Gap of the spin-2 XXZ ferromagnet with kinks

An infinite spin-2 chain has H = Σhᵢ, with h = 4 − SᶻSᶻ′ − (8/17)(SˣSˣ′ + SʸSʸ′) + (30/17)(Sᶻ − Sᶻ′), where the prime marks the right site. Bound Δ, the infimum of the positive spectrum above the two polarized states and the kinks from down on the left to up on the right.

All bounds are rounded outwards (lower ones down, upper ones up). The percentage width comes from the printed bounds, as does the percentage after “at least”, which is rounded down.

Count Sᶻ + 2 particles on each site. A diagonal similarity turns −H into a Markov generator. A particle hops from a site with a to a neighbour with b at rate u(a)v(b) times 16/17 to the right and 1/17 to the left, where u(1…4) = 1, 2, 3, 4 and v(0…3) = 4, 3, 2, 1. By occupations, minus the generator has these nonzero blocks on one bond:
01 10 (and 1 more with this spectrum): [[4,−4], [−64,64]]/17, eigenvalues 0, 4
02 11 20 (and 1 more with this spectrum): [[8,−8,0], [−48,51,−3], [0,−128,128]]/17, characteristic polynomial x(289x² − 3179x + 7192), eigenvalues 0, 3.18, 7.82
03 12 21 30 (and 1 more with this spectrum): [[12,−12,0,0], [−32,38,−6,0], [0,−96,98,−2], [0,0,−192,192]]/17, characteristic polynomial x(289x³ − 5780x² + 32428x − 48528), eigenvalues 0, 2.40, 6.07, 11.5
04 13 22 31 40: [[16,−16,0,0,0], [−16,25,−9,0,0], [0,−64,68,−4,0], [0,0,−144,145,−1], [0,0,0,−256,256]]/17, eigenvalues 0, 1.68, 4.30, 8.83, 15.2
The largest eigenvalue of any block is at most 76/5. The slowest blocks on two bonds are
001 010 100 (and 1 more with this spectrum): [[4,−4,0], [−64,68,−4], [0,−64,64]]/17, eigenvalues 0, 52/17, 84/17
002 011 020 101 110 200 (and 1 more with this spectrum): [[8,−8,0,0,0,0], [−48,55,−3,−4,0,0], [0,−128,136,0,−8,0], [0,−64,0,68,−4,0], [0,0,−48,−64,115,−3], [0,0,0,0,−128,128]]/17, eigenvalues 0, 2.66, 4.44, 5.85, 7.86, …
3 particles (and 1 more with this spectrum): eigenvalues 0, 2.13, 4.01, 5.10, 6.87, …
4 particles (and 1 more with this spectrum): eigenvalues 0, 1.57, 3.38, 4.30, 5.73, …
5 particles (and 1 more with this spectrum): eigenvalues 0, 2.10, 3.54, 4.73, 5.70, …
6 particles: eigenvalues 0, 2.39, 3.43, 4.74, 6.10, …

Upper bounds. A lone particle or hole has the band w(1 − (8/17)cos k), with w = 4, so Δ ≤ 36/17. A kink's sector has exactly one zero mode, so by min–max the second level of any truncation is at least Δ. The configurations …0044…, …001344…, …0010344…, …002244…, …0014344… give [[16,−16,0,0,0], [−16,33,−4,−9,−4], [0,−64,84,0,0], [0,−64,0,84,0], [0,−64,0,0,84]]/17, whose lowest level is about 0.104 and whose second is at most 1.80. A droplet, a few particles in the empty chain or holes in the full one, has no zero mode, so its first level counts. It is taken up to translation, at k = 0. Keeping more and more configurations, and leaving out sectors that repeat a last bound:
sector of | configurations kept | Δ ≤ | seconds, including any abandoned larger truncations
…0044… | 5, 23, 226 | 1.80, 1.476, 1.4217 | 0.8
…00144… | 7, 29, 272 | 2.46, 1.90, 1.79 | 0.6
…00244… | 8, 32, 290 | 3.07, 2.12, 1.95 | 0.7
…00200… | 3, 5, 9, 15, 31 | 4.49, 4.21, 4.15, 4.14, 4.14 | 0.04
…00300… | 6, 15, 45, 120, 496 | 6.65, 6.09, 5.99, 5.98, 5.98 | 1
…00400… | 7, 22, 95, 372 | 9.70, 8.03, 7.64, 7.63 | 1
…004100… | 12, 45, 238 | 10.7, 9.35, 9.06 | 0.9

Lower bounds. Let εₘ be the least nonzero level of m consecutive terms with open ends. Terms more than 1 apart commute, so their products are ≥ 0, and ‖h‖ ≤ 76/5. Squaring the block and adding its translates, as Knabe did, then gives Δ ≥ (mεₘ − 76/5)/(m − 1), which no length below makes positive. More flexibly, a semidefinite program makes Σᵢⱼhᵢhⱼ/(m − |i − j|) − γΣhᵢ/m + Y⊗1 − 1⊗Y ≥ 0 on the block, where Y acts on the excited states of m − 1 terms, within each class of strings that they connect. Over all translates Y cancels and only distant products are missing, so H² ≥ γH and Δ ≥ γ.
m | largest matrix | εₘ ≥ | particles in it | unknowns in Y | γ | seconds
2 | 19 | 1.565 | 4 | 30 | 1.4137 | 0.09
3 | 85 | 1.462 | 8 | 813 | 1.4202 | 1
4 | 381 | 1.445 | 8 | – | not run | 0.5

What mattered at m = 3. Each version of that inequality is limited by a worst block state (uncertified), whose products at distance 0, 1, … add up to about the best γ, in units of its energy. With Y = 0 it has 8.6, 82.8, 8.6% of its energy on successive terms, whereas Y forces equal shares.
version | % of its energy in the leading parts of h, by particles n on the bond | products by distance | γ
Y = 0 | n = 4: 80, n = 1: 6, n = 7: 6, n = 2: 2, the rest: 6 | 2.075, −0.868, 0.002 | 1.20
no products beyond distance 1 | n = 4: 83, n = 1: 6, n = 7: 6, n = 2: 1, the rest: 4 | 2.024, −0.609 | 1.4152
full | n = 4: 83, n = 1: 6, n = 7: 6, n = 2: 2, the rest: 4 (100% in all before rounding) | 2.021, −0.603, 0.002 | 1.4202

So 1.4202 ≤ Δ ≤ 1.4217, a width of 0.11% of the upper bound. The sector of …0044… therefore has a level at least 32% below the lone particle's and hole's bands.